Temple and Lehmann bounds for a charge screened by an exponential cloud in the p wave

In the continuum in three dimensions, H = −½∇² + V(r) in atomic units, with V(r) = −(1/r + 0.1)e^(−0.2r). Bound the lowest level E with ℓ = 1, using N-term polynomials in r times r² e^(−0.5r) or in r² times r² e^(−0.04r²) as reduced radial functions. Errors are relative to the binding energy.

Bounds are rounded outwards (lower ones down, upper ones up). Errors and the gap come from the printed numbers; errors marked "under" are worst cases, rounded up.

Temple's bound, E ≥ ⟨H⟩ − σ²/(ρ − ⟨H⟩) with σ² = ⟨H²⟩ − ⟨H⟩², follows from (H − E)(H − ρ) ≥ 0. It needs a ρ above ⟨H⟩ and no higher than the rest of this sector's spectrum. Bargmann's limit on the number of levels, ∫ r max(−V, 0) dr/1.5 ≈ 5.000, doesn't exclude a second one, but a validated node count does, so ρ = 0. For reference, node counting gives −0.0364865461 < E < −0.0364865460. The tables give the N-term Ritz upper bound, that state's variance and Temple bound, and Lehmann's lower bound. Brackets give errors from the middle of the node count's interval.

For u = r² e^(−0.5r), Hu/u = 1/r − 0.125 − e^(−0.2r)/r − 0.1e^(−0.2r). ⟨1/r⟩ = 1/4 = 0.25, ⟨e^(−0.2r)/r⟩ = 625/5184 ≈ 0.12056327 and ⟨e^(−0.2r)⟩ = 3125/7776 ≈ 0.40187757, so ⟨H⟩ ≈ −0.0357510. The square is 1/r² − 0.25/r + 0.015625 − 2e^(−0.2r)/r² + 0.05e^(−0.2r)/r + 0.025e^(−0.2r) + e^(−0.4r)/r² + 0.2e^(−0.4r)/r + 0.01e^(−0.4r), so ⟨H²⟩ ≈ 0.083333333 − 0.062500000 + 0.015625000 − 0.096450617 + 0.006028164 + 0.010046939 + 0.030369291 + 0.013015410 + 0.001859344 ≈ 0.001326864 and σ² ≈ 0.00004873. Temple subtracts 0.00004873/0.03575 ≈ 0.001363.
With u normalized and ru added, the matrices of 1, H and H² are S ≈ [[1, 5], [5, 30]], H ≈ [[−0.035751, −0.194327], [−0.194327, −0.761735]] and G ≈ [[0.00132686, 0.00638013], [0.00638013, 0.0872456]]. From the unrounded entries, Ritz's equation is λ² − 0.0218000λ − 0.00210600 ≈ 0. Lehmann's bound, the best Temple bound in the span, is the root below ρ of det(G − ρH − λ(H − ρS)), here λ² − 0.156712λ − 0.00712791 ≈ 0.
N | Ritz | its σ² | its Temple bound | Lehmann
1 | −0.03575 (2.0%) | 0.0000487 | −0.03712 (1.7%) | −0.03712 (1.7%)
2 | −0.03626 (0.62%) | 0.0000495 | −0.0377 (3.3%) | −0.03683 (0.94%)
3 | −0.0364745 (0.033%) | 3.64×10⁻⁶ | −0.036575 (0.24%) | −0.036502 (0.042%)
4 | −0.0364854 (0.0031%) | 3.30×10⁻⁷ | −0.0364945 (0.022%) | −0.03648743 (0.0024%)
6 | −0.0364865400 (0.000017%) | 1.643×10⁻⁹ | −0.036486586 (0.00011%) | −0.0364865499 (0.000011%)
8 | −0.03648654599 (under 4×10⁻⁷%) | 8.77×10⁻¹² | −0.03648654624 (under 7×10⁻⁷%) | −0.03648654606 (under 2×10⁻⁷%)
At N = 8 (0.2 s), the Ritz state's innermost 1% of probability carries 42% of σ², and its outermost 1% carries 27%.

For u = r² e^(−0.04r²), Hu/u = 0.2 − 0.0032r² − e^(−0.2r)/r − 0.1e^(−0.2r). ⟨r²⟩ = 125/4 = 31.25, ⟨e^(−0.2r)/r⟩ ≈ 0.0878639 and ⟨e^(−0.2r)⟩ ≈ 0.365275, so ⟨H⟩ ≈ −0.0243914. The square is 0.04 − 0.00128r² + 0.00001024r⁴ − 0.4e^(−0.2r)/r − 0.04e^(−0.2r) + 0.0064r e^(−0.2r) + 0.00064r²e^(−0.2r) + e^(−0.4r)/r² + 0.2e^(−0.4r)/r + 0.01e^(−0.4r), so ⟨H²⟩ ≈ 0.0400000 − 0.0400000 + 0.0140000 − 0.0351455 − 0.0146110 + 0.0111360 + 0.0059135 + 0.0132495 + 0.0080274 + 0.0014809 ≈ 0.004051 and σ² ≈ 0.003456. Temple subtracts 0.003456/0.02439 ≈ 0.1417.
Adding r²u gives S ≈ [[1, 31.25], [31.25, 1367.19]], H ≈ [[−0.0243914, −0.788987], [−0.788987, 2.43168]] and G ≈ [[0.00405075, 0.0822361], [0.0822361, 6.1064]]. From the unrounded entries, Ritz's equation is λ² − 0.0470932λ − 0.00174544 ≈ 0. Lehmann's is λ² − 0.0136798λ − 0.0263603 ≈ 0.
N | Ritz | its σ² | its Temple bound | Lehmann
1 | −0.0243 (33%) | 0.00346 | −0.167 (358%) | −0.167 (358%)
2 | −0.0244 (33%) | 0.00339 | −0.164 (349%) | −0.156 (328%)
3 | −0.0322 (12%) | 0.00248 | −0.1093 (200%) | −0.0880 (141%)
4 | −0.0324 (11%) | 0.002526 | −0.1104 (203%) | −0.0873 (139%)
6 | −0.0344 (5.7%) | 0.002084 | −0.0950 (160%) | −0.0711 (95%)
8 | −0.035306 (3.2%) | 0.0017655 | −0.0854 (134%) | −0.0636 (74%)
At N = 8 (2.0 s), the Ritz state's innermost 1% of probability carries 72% of σ², and its outermost 1% carries 1%.

With ρ = 0, the tables give at best −0.03648654606 ≤ E ≤ −0.03648654599, a gap of 1.9×10⁻⁷%.